Counting the bound states of a sech-type well on the line

(a) A particle on the line has H = −d²/dx² + V with V = −12 sech²x − 4 sech⁴x (ħ²/2m = 1). How many levels E₀ < E₁ < … lie below the continuum among even states? Also enclose the highest of them.
(b) As in (a), with V = −12 sech²x − 6 sech⁴x.

Bounds are rounded outwards (lower ones down, upper ones up). Gaps and percentages come from the rounded numbers as printed.

(a) All levels below are those among even states. Put y = sech²x ∈ (0, 1], so that y′ = −2y tanh x, tanh²x = 1 − y and V = −12y − 4y². The continuum starts at 0, which is also the min–max value of any level that doesn't exist.

The Pöschl–Teller potential V₀ = −20y has levels eₙ = −(4 − 2n)² for n < 2, and a continuum from 0. Since
  V − V₀ = 8y − 4y² = y(8 − 4y) ≥ 0
min–max gives E₂ ≥ 0. So there are at most two levels among even states.

Take φ = (sech x)^(3/2) and the orthogonal χ = (y − 3/4)φ. Matrix elements are taken as (g, Hh) = ∫(g′h′ + Vgh). Averaging over the normalized φ², ⟨yⁿ⁺¹⟩/⟨yⁿ⟩ = (2n + 3)/(2(n + 2)), so ⟨y⟩ = 3/4, ⟨y²⟩ = 5/8, ⟨y³⟩ = 35/64 and ⟨y⁴⟩ = 63/128. Then
  (φ, Hφ) = ⟨9/4 − 57y/4 − 4y²⟩ = 9/4 − 171/16 − 5/2 = −175/16
  (φ, Hχ) = ⟨−27/16 + 255y/16 − 57y²/4 − 4y³⟩ = −27/16 + 765/64 − 285/32 − 35/16 = −53/64
  (χ, Hχ) = ⟨81/64 − 1017y/64 + 287y²/8 − 73y³/4 − 4y⁴⟩ = 81/64 − 3051/256 + 1435/64 − 2555/256 − 63/32 = −23/128
  ‖χ‖² = ⟨9/16 − 3y/2 + y²⟩ = 9/16 − 9/8 + 5/8 = 1/16
The Ritz values solve (E + 175/16)(E + 23/8) = 2809/256, so E₀ ≤ −221/32 − √((129/32)² + 2809/256) < −12.123 and E₁ ≤ −221/32 + √((129/32)² + 2809/256) < −1.688. That is below 0, so the count among even states is exactly two.

The Pöschl–Teller potential V₀ = −6461y/400 has levels eₙ = −(71/20 − 2n)² for n < 71/40, and a continuum from 0. Since
  V − V₀ = 1661y/400 − 4y² = y(1661/400 − 4y) ≥ 0
min–max gives E₁ ≥ −961/400.

So −2.403 ≤ E₁ ≤ −1.688, a gap of 42% of its binding energy. Numerically (uncertified) E₁ ≈ −1.6968. On the same scale the lower bound misses it by 42%, and the upper by 0.52%.

(b) Put y = sech²x ∈ (0, 1], so that y′ = −2y tanh x, tanh²x = 1 − y and V = −12y − 6y².

The Pöschl–Teller potential V₀ = −20y has levels eₙ = −(4 − 2n)² for n < 2, and a continuum from 0. Since
  V − V₀ = 8y − 6y² = y(8 − 6y) ≥ 0
min–max gives E₂ ≥ 0. So there are at most two levels among even states.

Take φ = sech²x and the orthogonal χ = (y − 4/5)φ. Averaging over the normalized φ², ⟨yⁿ⁺¹⟩/⟨yⁿ⟩ = 2(n + 2)/(2n + 5), so ⟨y⟩ = 4/5, ⟨y²⟩ = 24/35, ⟨y³⟩ = 64/105 and ⟨y⁴⟩ = 128/231. Then
  (φ, Hφ) = ⟨4 − 16y − 6y²⟩ = 4 − 64/5 − 144/35 = −452/35
  (φ, Hχ) = ⟨−16/5 + 104y/5 − 76y²/5 − 6y³⟩ = −16/5 + 416/25 − 1824/175 − 128/35 = −16/25
  (χ, Hχ) = ⟨64/25 − 576y/25 + 1104y²/25 − 92y³/5 − 6y⁴⟩ = 64/25 − 2304/125 + 26496/875 − 5888/525 − 256/77 = −3776/28875
  ‖χ‖² = ⟨16/25 − 8y/5 + y²⟩ = 16/25 − 32/25 + 24/35 = 8/175
The Ritz values solve (E + 452/35)(E + 472/165) = 224/25, so E₀ ≤ −1822/231 − √((5806/1155)² + 224/25) < −13.73 and E₁ ≤ −1822/231 + √((5806/1155)² + 224/25) < −2.03. That is below 0, so the count among even states is exactly two.

The Pöschl–Teller potential V₀ = −285y/16 has levels eₙ = −(15/4 − 2n)² for n < 15/8, and a continuum from 0. Since
  V − V₀ + 1/5 = 1/5 + 93y/16 − 6y² = (1 − y)(3/16 + 6y) + 1/80 ≥ 0
min–max gives E₁ ≥ −49/16 − 1/5 = −261/80.

So −3.27 ≤ E₁ ≤ −2.03, a gap of 59% of its binding energy. Numerically (uncertified) E₁ ≈ −2.113. On the same scale the lower bound misses it by 55%, and the upper by 3.9%.